A strict-correlation bound on the ground state of three electrons hopping on 8 sites in a row

A finite lattice model has three spin-½ electrons, at most two per site. The sites are at A 0, B 1, C 2, D 3, E 4, F 5, G 6, H 7. The Coulomb pair energy 100/r is rounded to w = 100, 50, 33, 25, 20, 17, 14 at distances r = 1, 2, 3, 4, 5, 6, 7. A pair on one site has w = 300. A trap 30r² around D gives the rounded site energies v = A 270, B 120, C 30, D 0, E 30, F 120, G 270, H 480. With n_i counting the particles on site i, the Hamiltonian is Ĥ = T + Σ v_i n_i + W, where W is the total repulsion and T hops with amplitude −t = −50 along the bonds AB, BC, CD, DE, EF, FG, GH. E₀ is its lowest eigenvalue.

Bounds are rounded outwards (lower ones down, upper ones up). Gaps come from the printed numbers.

The pair energies are
    A   B   C   D   E   F   G   H
A 300 100  50  33  25  20  17  14
B     300 100  50  33  25  20  17
C         300 100  50  33  25  20
D             300 100  50  33  25
E                 300 100  50  33
F                     300 100  50
G                         300 100
H                             300

Upper bounds. Without hopping, the best configuration (list of occupied sites) is CDE, with repulsion 100 + 50 + 100 = 250 and site energy 60, so E₀ ≤ 310. A trial vector from diagonalizing 224 states of least |S_z| gives E₀ ≤ 158.71, with ⟨n⟩ = A 0.03, B 0.40, C 0.68, D 0.78, E 0.67, F 0.40, G 0.03, H 0.0006 (rounding makes them total 2.99). Gaps are relative to the 151.29 that hopping gains.

Lower bounds. For any potential u, Ĥ = (T + Σ (v_i + u_i) n_i) + (W − Σ u_i n_i). The first part describes free fermions, and is at least the sum of its lowest filled levels, which are rounded down here. The second is classical, and is at least its minimum over the 112 configurations.
1. Take u = 0. The filled levels sum to −2·63.27 + 6.04 = −120.50. The classical minimum is 72, at ADH (tied with AEH). So E₀ ≥ −48.50 (gap 137%).
2. Take u = −v, which leaves bare hopping. The filled levels sum to −2·93.97 − 76.61 = −264.55. The classical minimum is 250 + 60 = 310, at CDE. So E₀ ≥ 45.45 (gap 75%).
3. Take the mean field of the trial occupations, Σ_{j≠i} w_ij ⟨n_j⟩ + 150⟨n_i⟩, rounded and shifted: u = (44, 117, 183, 208, 182, 116, 43, 0). The filled levels sum to 2·125.85 + 165.69 = 417.39. The classical minimum is 183 − 507 = −324, at BDE (tied with CDF). So E₀ ≥ 93.39 (gap 43%).
4. Maximize over u, which is Kohn–Sham theory with the strictly correlated functional, and round: u = (22, 80, 147, 147, 147, 80, 22, 0). The filled levels sum to 2·79.67 + 130.45 = 289.79. The classical minimum is 125 − 316 = −191, at ACE (tied with BCE, BDE, CDE, CDF, CEF, CEG and CEH). So E₀ ≥ 98.79 (gap 40%).

Before u is rounded, mixtures of the free ground states and of the classical minima share one density, A 0.03, B 0.31, C 0.69, D 0.94, E 0.68, F 0.32, G 0.03, H 0.0006 (uncertified). The determinant of the filled levels is itself a trial state, with energy at most 204.6. The gap of 59.92 has two sources: the trial vector lies 28.05 above step 4's sum of levels and 31.87 above its classical minimum. Eight of the vector's likeliest configurations are
configuration | repulsion W | Σu | W − Σu above its minimum | probability
CDE | 100 + 50 + 100 = 250 | 441 | 0 | 0.222
CDF | 100 + 33 + 50 = 183 | 374 | 0 | 0.161
BDE | 50 + 33 + 100 = 183 | 374 | 0 | 0.159
BDF | 50 + 25 + 50 = 125 | 307 | 9 | 0.090
CEF | 50 + 33 + 100 = 183 | 374 | 0 | 0.057
BCE | 100 + 33 + 50 = 183 | 374 | 0 | 0.056
CEE | 50 + 50 + 300 = 400 | 441 | 150 | 0.025
CCE | 300 + 50 + 50 = 400 | 441 | 150 | 0.025

Changing the hopping, with u optimized anew and each gap relative to that hopping's gain:
t | E₀ ≥, with u = 0 | E₀ ≥, best u | E₀ ≤ | gap
2 | 101.4 | 304.016 | 309.534 | 1184%
5 | 98.5 | 293.99 | 307.15 | 462%
20 | 62.0 | 234.10 | 273.45 | 108%
50 | −48.5 | 98.79 | 158.71 | 40%
200 | −749.8 | −650.73 | −570.02 | 9.2%